A correlation in the two-species Widom–Rowlinson gas on the bilayer honeycomb lattice

The infinite bilayer honeycomb lattice has sites A, B, C and D in each cell (x,y). The bonds are A–B, A–C, A–C(−1,0), A–C(0,−1), B–D, B–D(−1,0), B–D(0,−1), C–D and their translates, where a bare letter means cell 0. Each site is empty (0, with n = 0) or holds a particle a or b (n = 1). cᵢⱼ is 1 for two particles of different species and otherwise 0. The Boltzmann weight has a factor (1 − cᵢⱼ) for each bond. Bound ⟨nᵢnⱼ⟩ on sites B and C, averaged over the lattice's symmetries, in any periodic Gibbs state.

Bounds are rounded outwards (lower ones down, upper ones up), and the gaps between them come from the printed numbers.

Averaging over lattice symmetries and permuting the species keeps a state Gibbs. In a Gibbs state any finite set of free sites has Boltzmann probabilities given its boundary (the Dobrushin–Lanford–Ruelle equations), but the boundary's distribution is unknown. So any quantity's average lies between its least and greatest conditional mean, and terms that average to zero by symmetry may be added to it first. The tables give these conditional means, with one boundary state for each distinct row of means, and in each ⟨X⟩ is the wanted average. Boundary states that break an exclusion, or leave the free sites no allowed state, cannot occur and are left out.

Let site 0 = A be free, with the boundary 1 = B, 2 = C, 3 = C(−1,0), 4 = C(0,−1). Take X = (n₁n₂ + n₁n₃ + n₁n₄)/3, Y = n₀ and V = n₁. By symmetry ⟨Y⟩ = ⟨V⟩.
boundary | odds 0:a:b | X | Y | V | X + (6/7)(Y − V)
0000 | 1:1:1 | 0 | 2/3 | 0 | 4/7
000a | 1:1:0 | 0 | 1/2 | 0 | 0.429
00ab | 1:0:0 | 0 | 0 | 0 | 0
a000 | 1:1:0 | 0 | 1/2 | 1 | −0.429
a00a | 1:1:0 | 1/3 | 1/2 | 1 | −0.095
a00b | 1:0:0 | 1/3 | 0 | 1 | −0.524
a0aa | 1:1:0 | 2/3 | 1/2 | 1 | 0.238
a0ab | 1:0:0 | 2/3 | 0 | 1 | −0.190
aaaa | 1:1:0 | 1 | 1/2 | 1 | 4/7
aaab | 1:0:0 | 1 | 0 | 1 | 0.143
X is least at 0000, 000a and two other rows, so ⟨X⟩ ≥ 0. X + (6/7)(Y − V) is greatest at 0000 and aaaa, so ⟨X⟩ ≤ 4/7.

Let sites 0 = A and 1 = B be free, with the boundary 2 = C, 3 = C(−1,0), 4 = C(0,−1), 5 = D, 6 = D(−1,0), 7 = D(0,−1). Take X = (n₀n₅ + n₀n₆ + n₀n₇ + n₁n₂ + n₁n₃ + n₁n₄)/6, Y = (n₀ + n₁)/2 and V = (n₂ + n₃ + n₄ + n₅ + n₆ + n₇)/6. By symmetry ⟨Y⟩ = ⟨V⟩.
boundary | odds 00:0a:0b:a0:aa:b0:bb | X | Y | V | X + (1/2)(Y − V)
000000 | 1:1:1:1:1:1:1 | 0 | 4/7 | 0 | 0.286
00000a | 1:1:0:1:1:1:0 | 1/10 | 1/2 | 1/6 | 0.267
0000aa | 1:1:0:1:1:1:0 | 1/5 | 1/2 | 1/3 | 0.283
0000ab | 1:0:0:1:0:1:0 | 2/9 | 1/3 | 1/3 | 0.222
000aaa | 1:1:0:1:1:1:0 | 3/10 | 1/2 | 1/2 | 3/10
000aab | 1:0:0:1:0:1:0 | 1/3 | 1/3 | 1/2 | 0.250
00a00a | 1:1:0:1:1:0:0 | 1/6 | 1/2 | 1/3 | 0.250
00a0aa | 1:1:0:1:1:0:0 | 1/4 | 1/2 | 1/2 | 0.250
00a0b0 | 1:0:1:1:0:0:0 | 1/9 | 1/3 | 1/3 | 0.111
00a0ba | 1:0:0:1:0:0:0 | 1/6 | 1/4 | 1/2 | 0.042
00aaaa | 1:1:0:1:1:0:0 | 1/3 | 1/2 | 2/3 | 0.250
00aaba | 1:0:0:1:0:0:0 | 1/4 | 1/4 | 2/3 | 0.042
00abb0 | 1:0:1:1:0:0:0 | 1/6 | 1/3 | 1/2 | 0.083
0aaaaa | 1:1:0:1:1:0:0 | 5/12 | 1/2 | 5/6 | 0.250
0aab0a | 1:0:0:1:0:0:0 | 1/6 | 1/4 | 2/3 | −0.042
0aabaa | 1:0:0:1:0:0:0 | 1/4 | 1/4 | 5/6 | −0.042
0ab0ab | 1:0:0:0:0:0:0 | 0 | 0 | 2/3 | −0.333
0abaab | 1:0:0:0:0:0:0 | 0 | 0 | 5/6 | −0.417
aaaaaa | 1:1:0:1:1:0:0 | 1/2 | 1/2 | 1 | 0.250
aabaab | 1:0:0:0:0:0:0 | 0 | 0 | 1 | −0.500
X is least at 000000, 0ab0ab and two other rows, so ⟨X⟩ ≥ 0. X + (1/2)(Y − V) is greatest at 000aaa, so ⟨X⟩ ≤ 3/10.

Using every such identity gives a linear program for the boundary states' probabilities. Each row below adds one set of free sites, which replaces any that it contains. Gaps are relative to |⟨nᵢnⱼ⟩|, which is 0.195 at the Monte Carlo estimate.
region added | unknowns | ⟨nᵢnⱼ⟩ ≥ | ⟨nᵢnⱼ⟩ ≤ | gap | time
each single site | 16 | 0.000 | 0.572 | 293% | 0.01 s
A, B | 27 | 0.000 | 0.286 | 147% | <0.01 s
C(−1,0), A | 116 | 0.064 | 0.256 | 98% | 0.03 s
C(−1,0), A, B | 352 | 0.141 | 0.256 | 59% | 0.1 s
C(0,−1), A(1,−1), A | 1,439 | 0.159 | 0.256 | 50% | 4 s
C(−1,0), D(−1,0), A, B | 1,279 | 0.160 | 0.256 | 49% | 2 s

In row 4, the range is [0.000, 0.445] from one region and its own symmetries alone, [0.079, 0.276] with identities between single sites and [0.134, 0.256] with those between pairs. With an added weight w^(nᵢ) for each site, row 4 gives [0.125, 0.210] at w = 4/5, [0.132, 0.227] at w = 7/8, [0.150, 0.287] at w = 8/7 and [0.156, 0.309] at w = 5/4.